Weighted clusters for a Kitaev–Heisenberg-type model on a bond-depleted checkerboard lattice, K = (1, 1), J = −0.1

Spins 1/2 with Pauli matrices σ = (X, Y, Z) sit on an infinite checkerboard lattice with 1/2 of its bonds removed. Its 2D cell has four sites (A1 to A4), and A4(1,0) is A4 shifted by (1,0) cells. Each cell's six bonds form two symmetry classes:
class 1, K₁ = 1: x-bonds A1–A4, A2–A3 (making dimers)
class 2, K₂ = 1: y-bonds A1–A2, A3–A4(1,0); z-bonds A1–A2(−1,−1), A3–A4(0,1) (making chains)
H = Σ K σᵞᵢσᵞⱼ + J Σ σᵢ·σⱼ counts each bond once, with J = −0.1. Here γ is the bond's own axis. Bound the ground-state energy per site, e.

Bounds are rounded outwards (lower ones down, upper ones up). Unless stated otherwise, gaps and percentages come from the printed numbers.

Let k₁, k₂ be the means of ⟨σᵞσᵞ⟩ over each class and c₁, c₂ those of ⟨σ·σ⟩ over each class. Then e = 0.5 k₁ + k₂ − 0.05 c₁ − 0.1 c₂. A symmetry that permutes the bonds' axes permutes X, Y and Z with them, by a rotation that includes time reversal if the permutation is odd. One bond is diagonal in Bell states, with levels −0.7, −1.1, 0.9, 0.9. Term by term, e ≥ −(3/2) × 1.1 = −1.6500.

Any state bounds e from above. These repeat a unit along the given cell vectors, perhaps with commuting or disjoint gates on top, so that interval arithmetic can evaluate them on the infinite lattice.
optimized unit | repeated by | e ≤
four unentangled spins | (1,0) (0,1) | −0.55 + 10⁻⁶
four spins with 6 commuting gates exp(−iθSᶻSᶻ), one a bond, in local axes | (1,0) (0,1) | −0.7749
one 16-site cluster | (2,0) (0,2) | −0.7732
one 16-site cluster joined by four 4-site gates | (2,0) (0,2) | −0.8022

For Anderson's cluster bound, spread one cell's total couplings, 2 for k₁, 4 for k₂, −0.2 for c₁ and −0.4 for c₂, over the matching terms in a cluster, to make an operator W. Averaged over its symmetry copies, ⟨W⟩ = 4e in the ground state, so e ≥ λ/4 for its lowest eigenvalue λ. The weights can be tuned, and other terms added with weights that cancel over equivalent places, since neither changes that average. These are five of 46 clusters tried with tuned weights, each the best trade-off of bound and simplicity in its size range, except IV, picked as a weaker contrast:
I, A1 with its three neighbours and one further site: A1, A4, A2(−1,−1), A2, A3(−1,0)
II, a class-2 bond with its four neighbours and one further site: A1, A2, A4, A3, A1(1,1), A2(−1,−1), A3(−1,0)
III, A1 with its three neighbours and five further sites: A1, A4, A2(−1,−1), A2, A3(−1,0), A3(0,−1), A3, A1(−1,−1), A1(1,1)
IV, a class-1 bond with its four neighbours and four further sites: A1, A4, A2, A3(−1,0), A3(0,−1), A2(−1,−1), A2(0,−1), A3(−1,−1), A3, A2(−1,0)
V, A1 with its three neighbours and seven further sites: A1, A4, A2(−1,−1), A2, A3(−1,−1), A3(−1,0), A3(0,−1), A3, A1(−1,−1), A1(1,1), A4(−1,0)

The table has certified lower bounds on e, with the number of free weights in brackets. The gap is from a row's best bound to the best trial state's energy, relative to that energy's magnitude, 0.8022.
cluster | sites | bonds by class | equal weights | tuned weights | added pair terms | added four-site terms | gap | seconds
I | 5 | 1+3 | −1.0104 | −0.9382 (4) | −0.9364 (11) | −0.9362 (17) | 17% | 0.1
II | 7 | 2+4 | −1.0248 | −0.9241 (8) | −0.9028 (28) | not run | 13% | 0.5
III | 9 | 2+6 | −0.9574 | −0.8992 (12) | −0.8726 (54) | not run | 8.8% | 3
IV | 10 | 5+4 | −1.0108 | −0.9176 (6) | −0.8992 (36) | not run | 12% | 3
V | 11 | 3+7 | −0.9490 | −0.8793 (16) | −0.8592 (98) | not run | 7.1% | 29
On V, tuned weights close 47% of the gap from −0.9490 and added pair terms 14%. The 9 sites of III beat the 10 of IV by 0.0266.

Number the sites of III from 1 to 9. Each row's terms share its weight evenly.
for | terms | equal weight | mean in a ground state of that W | tuned weight
k₁ | 1–2 | 1 | −0.571 | 1.39
k₁ | 4–7 | 1 | −0.772 | 0.61
k₂ | 1–3 | 2/3 | −0.484 | 0.83
k₂ | 1–4 | 2/3 | −0.330 | 1.42
k₂ | 2–5 | 2/3 | −0.558 | 0.54
k₂ | 2–6 | 2/3 | −0.571 | 0.5
k₂ | 3–8 | 2/3 | −0.836 | 0.17
k₂ | 4–9 | 2/3 | −0.522 | 0.54
c₁ | 1–2 | −0.1 | 0.692 | −0.17
c₁ | 4–7 | −0.1 | 0.833 | −0.03
c₂ | 1–3 | −1/15 | 0.158 | −0.08
c₂ | 1–4 | −1/15 | 0.159 | −0.14
c₂ | 2–5 | −1/15 | 0.381 | −0.05
c₂ | 2–6 | −1/15 | 0.266 | −0.07
c₂ | 3–8 | −1/15 | 0.804 | −0.01
c₂ | 4–9 | −1/15 | 0.237 | −0.05
Equal weights let k₂ be −0.836 on 3–8 but −0.330 on the equivalent 1–4. Tuning gives these two terms the weights 0.17 and 1.4, and both means become −0.556 in a mixture of the tuned W's lowest states. With these rounded weights, interval Cholesky factorization proves W ≥ −3.5969, so e ≥ −0.8993. The table's −0.8992 comes from a separate certificate, with the weights tuned to seven decimals.

That optimum still tells apart operators that the lattice makes equivalent. Added terms equalize the sets (a), (b) and (c) in turn, each the best of up to four tried, using five of the 42 further free weights.
set | added terms | mean just before its turn | weight
(a) | Z₃Z₉ | 0.541 | 0.17
(a) | Y₄Y₈ | 0.255 | −0.17
(b) | Z₁Z₈ | −0.357 | −0.006
(b) | Z₁Z₉ | −0.254 | 0.145
(b) | Y₃Y₄ | −0.322 | −0.072
(b) | Y₅Y₆ | −0.551 | −0.067
(c) | Y₃Y₅ | −0.382 | −0.063
(c) | Y₄Y₆ | −0.150 | 0.063
The 16 earlier weights are now 1.312, 0.688, 0.813, 1.469, 0.532, 0.436, 0.096, 0.654, −0.166, −0.034, −0.074, −0.18, −0.025, −0.072, −0.014, −0.035. With this rounding, W ≥ −3.5537, so e ≥ −0.8885, a gain of 0.0108. With unrounded weights, the three steps bring 52%, 29% and 19% of the gain. The table's −0.8726 comes from a separate certificate, with all 54 free weights tuned to seven decimals.

The best lower bound is the table's entry for V with added pair terms, whose certificate isn't printed. So −0.8592 ≤ e ≤ −0.8022, which is 0.2522 to 0.3092 below the unentangled state's −0.55. Diagonalizing 16 sites with periods (2,0) (0,2) gives an uncertified −0.8546.
uncertified mean | optimum of cluster V | best trial state | difference × coefficient in e
k₁ | −0.5306 | −0.4348 | 0.0479
k₂ | −0.5355 | −0.5238 | 0.0117
c₁ | 0.3685 | 0.6652 | −0.0148
c₂ | 0.3988 | 0.2783 | 0.0121
The last column adds up to 0.0569, which differs from cluster V's gap of 0.0570 owing to rounding.

Retuning cluster V, without added terms, at other values of J gives these bounds, beside its uncertified means:
J | e ≥ | k₁ | k₂ | c₁ | c₂
−0.7 | −1.3221 | −0.50 | −0.49 | 0.55 | 0.56
−0.5 | −1.1615 | −0.52 | −0.52 | 0.52 | 0.52
−0.3 | −1.0129 | −0.53 | −0.54 | 0.49 | 0.47
0.1 | −1.0428 | −0.54 | −0.55 | −1.57 | −1.46
0.3 | −1.4968 | −0.53 | −0.54 | −1.55 | −1.51
0.7 | −2.4167 | −0.53 | −0.54 | −1.55 | −1.53
Used as a trial state at another J, the original ground state has energy e + (0.5 c₁ + c₂)(J + 0.1), which can't be below that row's bound. Since e ≤ −0.8022, J = 0.1 gives 0.5 c₁ + c₂ ≥ (−1.0428 + 0.8022)/0.2 ≥ −1.203 and J = −0.7 gives 0.5 c₁ + c₂ ≤ (−1.3221 + 0.8022)/(−0.6) ≤ 0.867.